Grand potential of free fermions on the NbO net with two types of bond at T = 1

The infinite NbO net has sites A, B and C in each cell (r₁,r₂,r₃). With a bare letter meaning cell 0, the bonds of type 1 are the translates of A–B, A–B(−1,−1,0), A–C and A–C(−1,0,−1); those of type 2 are the translates of B–C(0,1,0) and B–C(0,0,−1). Spinless fermions hop with the one-particle matrix h, whose elements are −2 on type 1 and −1 on type 2, at zero chemical potential. With Boltzmann's constant 1, bound W = −T ln 2 − Ω, where Ω is the grand potential per site.

Bounds are rounded outwards (lower ones down, upper ones up), and the gaps between them come from the printed numbers.

Over h's eigenvalues ε, Ω = ⟨ε⟩/2 − T⟨ln 2cosh(ε/2T)⟩. So W is the mean of g(x) = ln cosh((1/2)√x) over the spectrum of x = h². As a sum of T ln(1 + x/ν²) over Matsubara frequencies ν, g has derivatives of alternating sign. The absolute entries of h map the site weights (5, 4, 4) to (32, 28, 28), at most 7 times as much, so x ≤ 49.

Summing the squares in a row of hᵏ gives the diagonal of h²ᵏ.
At A, h²: 4×2² = 16; h⁴: 16² + 4×4² + 8×2² = 352; h⁶: 4×44² + 20×8² + 8×2² = 9056; h⁸: 352² + 4×136² + 8×78² + 4×32² + 16×24² + 6×16² + 8×8² + 8×4² + 8×2² = 262080.
At B and C, h²: 2×2² + 2×1² = 10; h⁴: 10² + 6×4² + 4×2² + 2×1² = 214; h⁶: 2×44² + 2×19² + 14×8² + 8×4² + 4×2² + 2×1² = 5636; h⁸: 214² + 4×120² + 2×112² + 4×78² + 2×40² + 2×28² + 8×24² + 14×16² + 8×12² + 8×8² + 4×4² + 4×2² + 2×1² = 167526.

For k = 0, 1, …, the moments mₖ = ⟨xᵏ⟩ begin 1, 12, 260, 6776, 199044, 6375912, 217533544, 7771716720. The means of (49 − x)xᵏ begin 37, 328, 5964, 132980, 3377244, 94886144.

A Gauss, Radau or Lobatto rule replaces the spectrum by a few weighted nodes with the same moments up to order K, fixing none, one or both ends of x's range as nodes. The others are the roots of a polynomial that is orthogonal under the weight which vanishes at those ends. The rule integrates a Hermite interpolant of g, whose remainder has one sign, so rules with a node at 0 give lower bounds and the others upper bounds.
K = 1: Lobatto gives (37/49) g(0) + (12/49) g(49), so W ≥ 0.687.
   Gauss gives g(12), so W ≤ 1.070.
K = 2: Radau gives (29/65) g(0) + (36/65) g(65/3), so W ≥ 0.910.
   Radau gives 0.9219 g(328/37) + (116/1485) g(49) ≈ 0.7792 + 0.2193, so W ≤ 0.999.
K = 3: Lobatto gives 0.3870 g(0) + 0.58535 g(1491/82) + 0.02768 g(49) ≈ 0 + 0.850 + 0.078, so W ≥ 0.928.
   Gauss, from the roots of 29x² − 914x + 3428, gives 0.66475 g(4.3513) + 0.33525 g(27.166) ≈ 0.3104 + 0.6431, so W ≤ 0.954.
K = 4: Radau, from the roots of 857x² − 39173x + 364829, gives 0.322269 g(0) + 0.516346 g(13.0245) + 0.161385 g(32.6850) ≈ 0 + 0.5876 + 0.3500, so W ≥ 0.9376.
   Radau, from the roots of 28271x² − 741017x + 2012036, gives 0.5732 g(3.076) + 0.41282 g(23.135) + 0.01400 g(49) ≈ 0.1969 + 0.7100 + 0.0393, so W ≤ 0.9462.
K = 5: Lobatto, from the roots of 503009x² − 19665207x + 153637676, gives 0.2968 g(0) + 0.459733 g(10.7914) + 0.23633 g(28.304) + 0.007136 g(49) ≈ 0 + 0.45335 + 0.46600 + 0.02004, so W ≥ 0.9393.
   Gauss, from the roots of 117573x³ − 6550840x² + 87135919x − 139087276, gives 0.467713 g(1.8432) + 0.440963 g(17.784) + 0.0913238 g(36.09) ≈ 0.10038 + 0.63059 + 0.21124, so W ≤ 0.9423.

Gaps are relative to the last row's midpoint, W ≈ 0.941, and some odd K are skipped.
K | W ≥ | W ≤ | gap/W
6 | 0.94058 | 0.94157 | 0.11%
7 | 0.94082 | 0.94119 | 0.039%
8 | 0.94097 | 0.94111 | 0.015%
10 | 0.941022 | 0.941040 | 0.0019%
12 | 0.9410285 | 0.9410310 | 0.00027%
13 | 0.94102906 | 0.94102998 | 9.8×10⁻⁵%
These rules and 14 exact moments took 0.2 s. The high-temperature series begins 3/2 − 65/48 + 847/360 − 93993/17920 ≈ −2.747, with growing terms from the second on. Over a range of T, K = 8 gives:
T | W ≥ | W ≤
4 | 0.355862 | 0.355863
2 | 0.628960 | 0.628961
1 | 0.94097 | 0.94111
1/2 | 1.1770 | 1.1813
1/4 | 1.311 | 1.333

Now reverse the hopping's sign on the B–C(0,0,−1) bonds.
At A, h²: 4×2² = 16; h⁴: 16² + 4×4² + 8×2² = 352; h⁶: 4×44² + 12×8² + 8×2² = 8544.
At B and C, h²: 2×2² + 2×1² = 10; h⁴: 10² + 6×4² + 4×2² + 2×1² = 214; h⁶: 2×44² + 2×19² + 6×8² + 8×4² + 4×2² + 2×1² = 5124.
The moments become 1, 12, 260, 6264, 162180, 4425192, …, first differing at m₃. With the same K for both models, it takes K = 4 to prove that this raises Ω, by W ≤ 0.9327 against the old bound, W ≥ 0.9376.